Exactly solvable pieces for the spin-3/2 Heisenberg model on a modulated diamond lattice, J = (1, 1/2, 1/3, 2/3)

Spins 3/2 sit on an infinite diamond lattice with a periodic pattern of couplings. Its 3D cell has four sites (A1 to A4), and A4(0,0,−1) is A4 shifted by (0,0,−1) cells. Each cell's eight bonds form four symmetry classes:
class 1, J₁ = 1: A1–A2, A3–A4 (making dimers)
class 2, J₂ = 1/2: A1–A3, A2–A4(0,0,−1) (making dimers)
class 3, J₃ = 1/3: A1–A2(0,−1,0), A3–A4(0,−1,0) (making dimers)
class 4, J₄ = 2/3: A1–A2(−1,0,0), A3–A4(1,−1,0) (making dimers)
H = Σ J Sᵢ·Sⱼ counts each bond once, with ħ = 1. Bound the ground-state energy per site, e.

Decimal bounds are rounded outwards (lower ones down, upper ones up). Gaps and percentages come from the printed numbers.

Let cₖ be the mean of ⟨S·S⟩ over class k. The classes have 1/2, 1/2, 1/2 and 1/2 bonds per site, so e = (1/2)c₁ + (1/4)c₂ + (1/6)c₃ + (1/3)c₄. An operator inequality on a small piece, averaged over its symmetry copies, constrains c₁, c₂, c₃ and c₄ in any state. Minimizing e under such constraints gives a lower bound. A piece's sites are numbered as listed, and a sum of spins shares its letter with its quantum number.

Single bonds allow −15/4 ≤ c₁, c₂, c₃, c₄ ≤ 9/4, so e ≥ −75/16, with the optimum c = (−15/4, −15/4, −15/4, −15/4).

Stars.
(a) On the two-arm star {A1, A2, A2(−1,0,0)}, K = S₂+S₃ and T = S₁+K give S₁·K = (1/2)T(T+1) − (1/2)K(K+1) − 15/8, with minimum −6 at (K, T) = (3, 3/2) (next −9/2 at (2, 1/2), then −7/2 at (3, 5/2)). Its bonds 1–2 (class 1) and 1–3 (class 4) give c₁ + c₄ ≥ −6, which the last optimum's −15/2 violates.
(b) The two-arm star {A1, A2, A2(0,−1,0)} has the levels of (a). Its bonds 1–2 (class 1) and 1–3 (class 3) give c₁ + c₃ ≥ −6, which the last optimum's −15/2 violates.
(c) On the three-arm star {A1, A2, A3, A2(−1,0,0)}, K = S₂+S₃+S₄ and T = S₁+K give S₁·K = (1/2)T(T+1) − (1/2)K(K+1) − 15/8, with minimum −33/4 at (K, T) = (9/2, 3) (next −27/4 at (7/2, 2), then −21/4 at (5/2, 1)). Its bonds 1–2 (class 1), 1–3 (class 2) and 1–4 (class 4) give c₁ + c₂ + c₄ ≥ −33/4, which the last optimum's −45/4 violates.
By (a), (b) and (c), e = (1/12)(c₁ + c₄) + (1/6)(c₁ + c₃) + (1/4)(c₁ + c₂ + c₄) ≥ −1/2 − 1 − 33/16 = −57/16, now at c = (−15/4, −9/4, −9/4, −9/4).

Trial states give upper bounds.
Put A2 and A3 down and A1 and A4 up in every cell. Then 2 of 2, 2 of 2, 2 of 2 and 2 of 2 bonds are antiparallel, so c = (−9/4, −9/4, −9/4, −9/4) and e ≤ −45/16 = −2.8125.
On each antiparallel bond of class 1, 2 or 4, with i up and j down, now apply exp(−2iθ SˣᵢSʸⱼ), and write s = sin θ, u = cos θ. These gates commute, and a partner of spin S shortens a site's mean spin by u^(2S). Summing 2S over a site's partners gives m = 9. With g = uᵐ⁻¹, a gated bond's ⟨S·S⟩ is multiplied by gᵢgⱼ + s(gᵢ + gⱼ), and any other's by u^(2S) for each partner that its ends don't share:
  c₁ = −(9/4)u¹⁶ − (9/2)su⁸
  c₂ = −(9/4)u¹⁶ − (9/2)su⁸
  c₃ = −(9/4)u¹⁸
  c₄ = −(9/4)u¹⁶ − (9/2)su⁸
At s = 0.1, c ≈ (−2.5084, −2.5084, −2.0554, −2.5084) and e ≤ −3.0600.

Each row keeps the pieces above it, except in the last column. Gaps run from the exact fractions above to the −3.0600 of the gated state, relative to its magnitude.
pieces added | inequalities kept for these pieces (the strongest for each left side) | e ≥ | gap | e ≥ from these and single bonds
single bonds | 8 | −4.6875 | 53% | −4.6875
stars | 11 | −3.5625 | 16% | −3.5625
Of the inequalities kept in all rows together, eight aren't printed above, as no bound in the table needs them.

So −3.5625 ≤ e ≤ −3.0600. The gated state leaves slack 0.9832 in (a), 1.4362 in (b) and 0.7248 in (c). Multiplied by 1/12, 1/6 and 1/4, that is 16%, 48% and 36% of the gap of 0.5025. With e ≤ −3.0600, the inequalities above force c₁ ≤ −0.495; c₂ ≤ −0.240; c₃ ≤ 0.765; c₄ ≤ 0.383.

Varying J₃ alone also uses:
  c₁ + c₃ + c₄ ≥ −33/4, from equal weights on the three-arm star {A1, A2, A2(−1,0,0), A2(0,−1,0)}
  c₁ + c₂ + c₃ + c₄ ≥ −21/2, from equal weights on the four-arm star {A1, A2, A3, A2(−1,0,0), A2(0,−1,0)}
The bound is then a broken line:
J₃ | optimal c | e ≥
0 to 1 | (−15/4, −9/4, −9/4, −9/4) | −51/16 − (9/8)J₃
1 to 2 | (−9/4, −9/4, −15/4, −9/4) | −39/16 − (15/8)J₃